Band bottom of a hexagonal array of antidots with space group P6₃/mmc

A particle in the infinite continuum has H = −∇²/(4π²) + V. The cell is spanned by two unit vectors 120° apart and a perpendicular one of length 1.6. With centres in fractional coordinates, V = 1.5 in balls of radius 0.32 centred at (1/3, 2/3, 1/4) and (2/3, 1/3, 3/4); and V = 0 elsewhere. Bound its least energy E₀.

Bounds are rounded outwards (lower ones down, upper ones up), and each term in a sum's upper bound is rounded up. Percentage widths come from the printed numbers.

The balls fill f = 2×(4π/3)×0.32³/(1.6×√3/2) ≈ 0.198115 of the cell. So ⟨V⟩ ≈ 0.29717, its variance is σ² ≈ 0.3574, and 0 ≤ E₀ ≤ 0.298. Wave vectors are listed in the reciprocal basis, so exp(2πi G·r) is periodic for integers G = (h, j, l), and |G|² = (4/3)[h² + hj + j² + (75/256)l²]. The ground state is periodic, and every wave but the constant has kinetic energy t = |G|² ≥ 0.390625. Temple's bound is ⟨V⟩ − σ²/(0.390625 − ⟨V⟩) ≥ −3.53, no better than min V. Capping all those t at 0.390625 lowers H to 0.390625 + V minus 0.390625 times the projector on the constant. So E is a lower bound if 0.390625 + V − E is positive, with harmonic mean at least 0.390625. At E = 0.063 that mean is 1/(0.198115/1.827625 + 0.801885/0.327625) ≈ 0.3912.

The Fourier coefficients are V(G) = V f F S, where F = 3(sin x − x cos x)/x³ at x = 2π|G| × radius, and S is the mean of exp(−2πi G·r) over the centres. Let w sum |V(G)|² over a set of equivalent G, so that by Parseval the w total σ². Among the first shells, it vanishes for (0, 0, 1), (0, 0, 3) and (1, 1, 1). Off the constant, H ≥ t, so by the Schur complement any E below 0.390625 with Σ w/(t − E) ≤ ⟨V⟩ − E is a lower bound. Try E = 0.106, with F and w calculated from unrounded values:

G | count | t | x | F | S | w | w/(t − 0.106) ≤
(1, 0, 0) | 6 | 4/3 | 2.32 | 0.555 | −0.5 | 0.04080 | 0.0333
(0, 0, 2) | 2 | 1.5625 | 2.51 | 0.495 | −1 | 0.04333 | 0.0298
(1, 0, 1) | 12 | 331/192 | 2.64 | 0.456 | −0.866 | 0.1651 | 0.1021
(1, 0, 2) | 12 | 139/48 | 3.42 | 0.226 | 0.5 | 0.0135 | 0.0049
(1, 1, 0) | 6 | 4 | 4.02 | 0.083 | 1 | 0.00362 | 0.0010

The remaining 0.09105, or 25% of σ², has t ≥ 931/192 and adds at most 0.0192. The total, 0.1903, is under ⟨V⟩ − E ≥ 0.1911, so E₀ ≥ 0.106, which beats 0.063.

Now keep all waves below t = Λ, and write [g] for a function's matrix in them. Schur's bound subtracts ([V²] − [V]²)/(Λ − E) from [V]. Capping the kinetic energy at Λ replaces [V] by [1/(Λ + V − E)]⁻¹ − Λ + E, since a positive g is at least [1/g]⁻¹. Either way, E is a lower bound if t plus that matrix has no eigenvalue below E.

waves | Λ | Ritz (upper) | Schur | capped | width/(⟨V⟩ − E₀) | time
1 | 0.391 | 0.30 | −0.26 | 0.06 | 221% | 3 ms
23 | 2.90 | 0.194 | 0.167 | 0.173 | 19% | 4 ms
43 | 4.39 | 0.193 | 0.175 | 0.179 | 13% | 6 ms
135 | 8.85 | 0.1905 | 0.1842 | 0.1847 | 5.3% | 21 ms
391 | 52/3 | 0.1889 | 0.1867 | 0.1868 | 1.9% | 0.2 s
989 | 31.1 | 0.18836 | 0.18751 | 0.18753 | 0.76% | 2.1 s

So 0.18753 ≤ E₀ ≤ 0.18836. The table's percentages take ⟨V⟩ − E₀ as 0.10881. From 135 waves on, the width falls about as Λ^−1.5. The Ritz state has kinetic energy 0.070, and 7.9% of its weight in the balls, which fill 20%.

Second-order perturbation theory has Σw/t ≈ 0.0306 + 0.0277 + 0.0958 + 0.0047 + 0.0009, plus at most 0.0188. Its energy, in [0.118, 0.138], is provably too low.

At other strengths:

V scaled by | ⟨V⟩ | capped, one wave | E₀ from 391 waves
−1 | −0.297 | −1.206 | [−0.5452, −0.5409]
0.25 | 0.074 | 0.039 | [0.0649, 0.0652]
1 | 0.297 | 0.063 | [0.1868, 0.1889]
4 | 1.189 | 0.073 | [0.353, 0.369]